Is there a gap in a qubit chain with the moves 0001 ↔ 1001, 0010 ↔ 1100 and 0100 ↔ 1111?

Each site of an infinite chain has the states |0⟩, |1⟩, and H = Σhᵢ, where hᵢ acts on 4 consecutive sites as P₁ + P₂ + P₃ + 2P₄, with orthogonal projectors on
P₁: |0001⟩ − 2|1001⟩
P₂: 2|0010⟩ − |1100⟩
P₃: 2|0100⟩ + |1111⟩
P₄: the span of |0011⟩, |0111⟩
Bound Δ, the infimum of the positive spectrum over all finite defects and domain walls between zero-energy states.

All bounds are rounded outwards (lower ones down, upper ones up). The percentage width comes from the printed bounds, as does the percentage after “at least”, which is rounded down.

Up to period 3, the repeating patterns on which no term acts are 0, 01 and 011.

Upper bounds. H maps a finite defect in such patterns only to other shapes and positions of it, and any positive level among these is at least Δ (z is the Bloch phase per step, tried at ±1). A search of hundreds of defects for low levels gave these examples:
- …0101 1 1010… cannot move. On it H = 2.
- …110110 000… reaches more than 1000 shapes. Keeping 3, 10, 40, 200, 1000 of them, always adding the narrowest neighbour (widths up to 4, 5, 6, 8, 10), and minimizing ⟨H²⟩/⟨H⟩, which ignores zero modes, gives Δ ≤ 0.231, 0.177, 0.115, 0.112, 0.111, the last at z = −1.

On 5 sites, h₁+h₂ splits the strings on which it acts into connected classes:
00001 01001 10100 11111: [[1,−2,0,0], [−2,8,0,2], [0,0,4,2], [0,2,2,2]]/5, characteristic polynomial x(x − 1)(25x² − 50x + 8), eigenvalues 0, (5 − √17)/5, 1, (5 + √17)/5
00010 01100 10010 11100: [[5,−2,−2,0], [−2,1,0,0], [−2,0,8,−2], [0,0,−2,1]]/5, characteristic polynomial x(x − 1)(5x² − 10x + 1), eigenvalues 0, (5 − 2√5)/5, 1, (5 + 2√5)/5
00011 10011: [[11,−2], [−2,14]]/5, eigenvalues 2, 3
00100 01111 11000: [[8,2,−2], [2,11,0], [−2,0,1]]/5, characteristic polynomial 25x³ − 100x² + 99x − 8, eigenvalues 0.0886, 1.50, 2.42
00101 10001 11001: [[4,0,−2], [0,1,−2], [−2,−2,5]]/5, eigenvalues 0, 3/5, 7/5
00110 (and 2 more with this spectrum): 2
00111: 4
01000 11110: [[4,2], [2,1]]/5, eigenvalues 0, 1

On 7 sites, h₁+h₂+h₃+h₄ has these classes:
the 85 strings connected to 0000001: eigenvalues 0.0101, 0.0345, 0.0789, 0.0855, …
0001000 0011110 0110000 1001000 1011110 1110000: [[9,2,−2,−2,0,0], [2,21,0,0,0,0], [−2,0,1,0,0,0], [−2,0,0,12,2,−2], [0,0,0,2,11,0], [0,0,0,−2,0,1]]/5, eigenvalues 0.0906, 0.133, 1.60, 2.05, …
0001101 1001101: [[11,−2], [−2,14]]/5, eigenvalues 2, 3
0001110 1001110: [[21,−2], [−2,24]]/5, eigenvalues 4, 5
0010110 1000110 1100110: [[4,0,−2], [0,11,−2], [−2,−2,15]]/5, characteristic polynomial 25x³ − 150x² + 261x − 120, eigenvalues 0.726, 2.05, 3.22
0010111 1000111 1100111: [[14,0,−2], [0,21,−2], [−2,−2,25]]/5, characteristic polynomial 25x³ − 300x² + 1161x − 1442, eigenvalues 2.73, 4.05, 5.22
0011010 (and 9 more with this spectrum): 2
0011101: 4

Lower bounds. Let εₘ be the least nonzero level of m consecutive terms with open ends. Terms more than 3 apart commute, so their products are ≥ 0, and ‖h‖ ≤ 2. Squaring the block and adding its translates, as Knabe did, then gives Δ ≥ (mεₘ − 3² × 2)/(m − 3), which no length below makes positive. More flexibly, a semidefinite program makes Σᵢⱼhᵢhⱼ/(m − |i − j|) − γΣhᵢ/m + Y⊗1 − 1⊗Y ≥ 0 on the block, where Y acts on the excited states of m − 1 terms, within each class of strings that they connect. Over all translates Y cancels and only distant products are missing, so H² ≥ γH and Δ ≥ γ.
m | largest matrix | εₘ ≥ | in the class of | unknowns in Y | γ | seconds
4 | 85 | 0.0101 | 0000001 | 168 | fails (≈ −0.27) | 0.2
5 | 205 | 0.0397 | 00000001 | 3705 | 0.0718 | 10
6 | 437 | 0.0482 | 000000001 | – | not run | 0.1

What mattered at m = 5. Each version of that inequality is limited by a worst block state (uncertified), whose products at distance 0, 1, … add up to about the best γ, in units of its energy. With Y = 0 it has 59, ≈0, 2, 39, ≈0% of its energy on successive terms, whereas Y forces equal shares.
version | % of its energy in the leading parts of h | products by distance | γ
Y = 0 | P₃: 59, P₄: 39, P₁: 2, the rest: <1 | 1.391, 0.094, −0.141, −3.003, ≈0 | none
no products beyond distance 3 | P₃: 48, P₂: 47, P₄: 3, P₁: 2 | 1.032, −0.621, 0.012, −0.622 | none
full | P₂: 57, P₃: 35, P₁: 5, P₄: 3 | 1.0261, −0.8171, 0.0366, −0.3082, 0.1345 | 0.0718

So 0.0718 ≤ Δ ≤ 0.111, a width of 35% of the upper bound. The level ε₆ ≤ 0.0483, with <1, 7, 29, 4, 33, 27% of its energy on successive terms, lies at least 32% below Δ: the ends put it inside the bulk gap.